Ground-state bootstrap of two planar rotors with gear-like coupling

The angles φⱼ have period 2π, and nⱼ = −i ∂/∂φⱼ has no cut-off. H = n₁² + n₂² + V, with
  V = 4 cos 2φ₁ − 6 cos(φ₁ + φ₂) + 4 cos 2φ₂.
Bound the ground energy E₀ on both sides.

Bounds are rounded outwards (lower ones down, upper ones up). Gaps and growth factors come from the printed numbers.

The ground state is invariant under (φ₁, φ₂) → (−φ₁, −φ₂), (φ₁, φ₂) → (φ₁ + π, φ₂ + π) and (φ₁, φ₂) → (φ₂, φ₁). For an angle θ, write i[H, θ] = 2κm with [θ, m] = i, and V′ = i[m, V]. The stationarity of m sin tθ is the recursion 2κt⟨m cos tθ m⟩ = ⟨V′ sin tθ⟩ − ½κt³⟨cos tθ⟩. For instance, at t = 1:
  θ = 2φ₁: κ = 4, m = 0.5n₁, V′ = −4 sin 2φ₁ + 3 sin(φ₁ + φ₂)
    ⟨m cos θ m⟩ = (−4 − 4⟨cos 2φ₁⟩ + 3⟨cos(φ₁ − φ₂)⟩ + 4⟨cos 4φ₁⟩ − 3⟨cos(3φ₁ + φ₂)⟩)/16
  θ = φ₁ + φ₂: κ = 2, m = 0.5n₁ + 0.5n₂, V′ = −4 sin 2φ₁ + 6 sin(φ₁ + φ₂) − 4 sin 2φ₂
    ⟨m cos θ m⟩ = 0.75 − 0.25⟨cos(φ₁ + φ₂)⟩ − ⟨cos(φ₁ − φ₂)⟩ + 0.5⟨cos(3φ₁ + φ₂)⟩ − 0.75⟨cos(2φ₁ + 2φ₂)⟩ + 0.5⟨cos(φ₁ + 3φ₂)⟩

For a real periodic F, H is the local energy ε = (H exp F)/exp F plus a positive form in the operators ∂ⱼ − ∂ⱼF. Take
  F = −0.6 cos 2φ₁ + 0.5 cos(φ₁ + φ₂) − 0.6 cos 2φ₂
  ∂₁F = 1.2 sin 2φ₁ − 0.5 sin(φ₁ + φ₂)
  ∂₂F = −0.5 sin(φ₁ + φ₂) + 1.2 sin 2φ₂
  ε = −1.69 + 1.6 cos 2φ₁ − 5 cos(φ₁ + φ₂) + 1.2 cos(φ₁ − φ₂) + 1.6 cos 2φ₂ + 0.72 cos 4φ₁ − 0.6 cos(3φ₁ + φ₂) + 0.25 cos(2φ₁ + 2φ₂) − 0.6 cos(φ₁ + 3φ₂) + 0.72 cos 4φ₂
A sum of squares proves ε ≥ −8.77, so E₀ ≥ −8.77. With more harmonics,
  F = −0.72 cos 2φ₁ + 0.56 cos(φ₁ + φ₂) − 0.07 cos(φ₁ − φ₂) − 0.72 cos 2φ₂ − 0.04 cos 4φ₁ − 0.04 cos 4φ₂
  ε = −2.4177 + 0.8896 cos 2φ₁ − 5.0816 cos(φ₁ + φ₂) + 1.4728 cos(φ₁ − φ₂) + 0.8896 cos 2φ₂ + 0.3968 cos 4φ₁ − 0.8176 cos(3φ₁ + φ₂) + 0.1904 cos(3φ₁ − φ₂) + 0.3136 cos(2φ₁ + 2φ₂) + 0.0049 cos(2φ₁ − 2φ₂) − 0.8176 cos(φ₁ + 3φ₂) + 0.1904 cos(φ₁ − 3φ₂) + 0.3968 cos 4φ₂ + 0.2304 cos 6φ₁ − 0.0896 cos(5φ₁ + φ₂) + 0.0112 cos(5φ₁ − φ₂) − 0.0896 cos(φ₁ + 5φ₂) + 0.0112 cos(φ₁ − 5φ₂) + 0.2304 cos 6φ₂ + 0.0128 cos 8φ₁ + 0.0128 cos 8φ₂
Now ε ≥ −8.27, so E₀ ≥ −8.27.

At level L, an operator O combines products of up to L of V's exponentials, and of up to L − 1 with one nⱼ. Every state has ⟨O†O⟩ ≥ 0, and the ground state is stationary and has ⟨O†[H, O]⟩ ≥ 0 too. The least and greatest ⟨H⟩ that they allow bound E₀, by exactly checked semidefinite duals. The gap is from the lower bound to the best trial energy, relative to the zero-point energy, E₀ − min V ≈ 6.10.

L | operators | lower, from ⟨O†O⟩ alone | lower | upper | gap | seconds
1 | 9 | −8.36 | −8.31 | none | 0.067 | 0.1
2 | 35 | −7.925 | −7.9086 | −0.07 | 0.0010 | 0.3
3 | 85 | −7.9054 | −7.902386 | −7.03 | 1.4×10⁻⁵ | 2

Trial states give E₀ ≤ −7.827 (a product state) and E₀ ≤ −7.902298 (all |nⱼ| ≤ 15). With constraints left out at level 2:

restriction | lower | distance from the best trial energy grows by
only multiples of one term's angle | −7.923 | ×3.3
⟨O†[H, O]⟩ ≥ 0 only at level 1, stationarity kept | −7.923 | ×3.3
no product of two exponentials | −7.945 | ×6.8
no new operator uses 2φ₁ or 2φ₂ | −8.11 | ×33
no new operator uses φ₁ + φ₂ | −7.936 | ×5.3

The constraints bound other means too. The last two columns are uncertified.

mean of | certified at level 2, with ⟨H⟩ ≤ the trial energy | an optimum of ⟨O†O⟩ ≥ 0 at level 1 | product state
cos(φ₁ + φ₂) | [0.8552, 0.8578] | 0.86 | 0.84
cos 2φ₁ | [−0.6959, −0.6915] | −0.70 | −0.70
n₁² | [1.385, 1.406] | 1.18 | 1.42
n₁n₂ | [0.222, 0.238] | 0.23 | 0 within 10⁻⁴

Second-order perturbation theory gives −13.00, which is provably too low. The harmonic approximation min V + ½Σω, with min V ≈ −14 and ω ≈ 5.66, 7.48, gives −7.43, which is provably too high.